The Hartree–Fock weight in 2,2,2-trifluoroethanol, from energy moments

2,2,2-Trifluoroethanol, C₂H₃F₃O, has the SMILES OCC(F)(F)F, whose order numbers its heavy atoms. The conformer taken has these (x, y, z) in Å: O1 (0.06, −0.53, −1.54), C2 (0.17, 0.45, −0.53), C3 (0.04, −0.14, 0.86), F4 (0.08, 0.83, 1.80), F5 (1.02, −1.02, 1.13), F6 (−1.14, −0.80, 0.98), H on O1 (−0.81, −0.95, −1.45), H on C2 (−0.59, 1.25, −0.62), H on C2 (1.16, 0.91, −0.63). Ĥ is the Coulomb Hamiltonian of 8 electrons (42 more are frozen) in 7 orbitals: 22a² 23a² 24a² 25a² of Hartree–Fock (RHF) in cc-pVDZ, and the span of their 3 most occupied MP2 natural virtuals. Its rounded integrals define a finite-basis problem, not the continuum one. Energies are in mEh, with totals counted from E(RHF) = −450.690 Eh. The Fock levels are 22a −623 (37% on O1), 23a −618 (29% on O1), 24a −536 (43% on O1), 25a −485 (67% on O1), 26a 612, 27a 826 and 28a 980. Percentages are uncertified weights of orbitals on atoms and, below, of vectors in excitations i → a of the RHF determinant (only the largest are listed).

ψ is the lowest of 490 ¹A states (in C₁), with energy E₀. Bound w = |⟨Φ|ψ⟩|², for the RHF determinant Φ, from its Lanczos coefficients a_k (diagonal) and b_k, which encode its energy moments, and a sharp floor under the second level. Bounds are rounded outwards. Widths are taken from the printed bounds; other table entries, intermediate steps and diagnostics use unrounded values.

As exceptions, (V/D)², the share of the variance and the share of the slack come from the printed numbers.

The second ¹A level (84% 25a → 26a), rounded down, is β = 682. A verified Cholesky factorization of Ĥ − β plus a rank-one term proves that only ψ lies below it (this step needs the whole matrix, and is not timed below). So w is Φ's whole weight below 682. These are the heaviest excitations in ψ, each with the norm V and mean energy D of its part of ĤΦ, and the first-order weight (V/D)² (all uncertified):
excitation | coupling V | energy D | (V/D)² | weight in ψ
22a 25a → 27a 28a | 127 | 2322 | 0.0030 | 0.0024
25a² → 28a² | 108 | 2183 | 0.0024 | 0.0020
22a² → 26a² | 76 | 1909 | 0.0016 | 0.0017
24a 25a → 27a 28a | 101 | 2218 | 0.0021 | 0.0016
22a 24a → 26a² | 57 | 1925 | 0.00088 | 0.0012

Their V² make up 50% of the variance, b₁² = 306.20². With a₁ = 0, Cantelli's inequality gives w ≥ 682²/(682² + 306.20²) ≈ 0.832. Next, a₂ = 2355.45, so the Ritz values are 1177.725 ∓ √(1177.725² + 306.20²) = −39.15 and 2394.60. As E₀ is below the first, averaging (Ĥ − 2394.60)² in Φ gives w ≤ (306.20² + 2394.60²)/2433.75² ≈ 0.984 (Gauss). For the other side, the pivots of the Lanczos matrix minus β start from d₁ = −682, with d₂ = 2355.45 − 682 + 306.20²/682 = 1810.9. Closing the chain with a* = β + b₂²/d₂ = 682 + 474.28²/1810.9 = 806.2 makes β an eigenvalue, with the levels −43.9, 682 and 2523.6 (Gauss–Radau) and the lowest eigenvector (1, −0.1434, 0.0800). No spectrum with these moments has less weight below β (Chebyshev–Markov–Stieltjes), so w ≥ 1/(1 + 0.1434² + 0.0800²) ≈ 0.973.

Repeating this for 6 steps (0.8 ms to find a_k and b_k), the lowest levels also enclose E₀ (Lehmann, Ritz). The last column uses the uncertified w = 0.98218:
k | a_k | b_k | d_k | a* | E₀ ≥ | E₀ ≤ | w ≥ | w ≤ | width/(1 − w)
1 | 0 | 306 | −682 | 545 | −137.5 | 0 | 0.832 | 1 | 9.4
2 | 2355 | 474 | 1811 | 806 | −44.0 | −39.1 | 0.973 | 0.984 | 0.62
3 | 3203 | 1212 | 2397 | 1294 | −40.92 | −40.30 | 0.9809 | 0.9827 | 0.10
4 | 3089 | 953 | 1795 | 1188 | −40.580 | −40.502 | 0.98196 | 0.98224 | 0.016
5 | 4891 | 1676 | 3703 | 1441 | −40.528 | −40.517 | 0.982156 | 0.982200 | 0.0025
6 | 2744 | 1308 | 1303 | 1995 | −40.5241 | −40.5213 | 0.982172 | 0.982186 | 0.00079

At k = 3, 71% of the slack is in the lower bound, whose spectrum puts 0.0028 at 682. The true second level has 4.9×10⁻⁸, and the heaviest excited levels have 0.0023 at 2421 (25% 22a 25a → 27a 28a), 0.0022 at 2446 (24% 22a 23a → 27a 28a) and 0.0043 at 2528 (53% 22a 23a → 27a 28a), uncertified. Lowering β to 321 or 104 would leave w ≥ 0.9774 or 0.956. Knowing E₀ = −40.52 would give Eckart's w ≥ 682/722.52 ≈ 0.943, and Gordon's w ≤ 1/(1 + (40.52/306.20)²) ≈ 0.983, and then [0.9809, 0.9823] at k = 2, [0.98199, 0.98219] at k = 3 and [0.982162, 0.982183] at k = 4.

Varying C2–C3 (moving its two sides rigidly), with new orbitals each time:
C2–C3 | b₁ | a₂ | b₂ | β | w ≥ (Cantelli) | w at k = 2 | w later | heaviest excitation
1.30 Å | 304 | 2415 | 472 | 690 | 0.837 | [0.9755, 0.9849] | [0.9819, 0.9837] at k = 3 | 0.22% 24a 25a → 27a 28a
1.52 Å | 306 | 2355 | 474 | 682 | 0.832 | [0.973, 0.984] | [0.9809, 0.9827] at k = 3 | 0.24% 22a 25a → 27a 28a
1.80 Å | 313 | 2266 | 618 | 488 | 0.708 | [0.950, 0.982] | [0.9742, 0.9762] at k = 4 | 0.47% 25a² → 26a²
2.10 Å | 321 | 2116 | 781 | 336 | 0.522 | [0.885, 0.979] | [0.9523, 0.9564] at k = 5 | 2.3% 25a² → 26a²
2.40 Å | 279 | 1943 | 947 | 274 | 0.491 | [0.825, 0.981] | [0.9223, 0.9258] at k = 6 | 5.8% 25a² → 26a²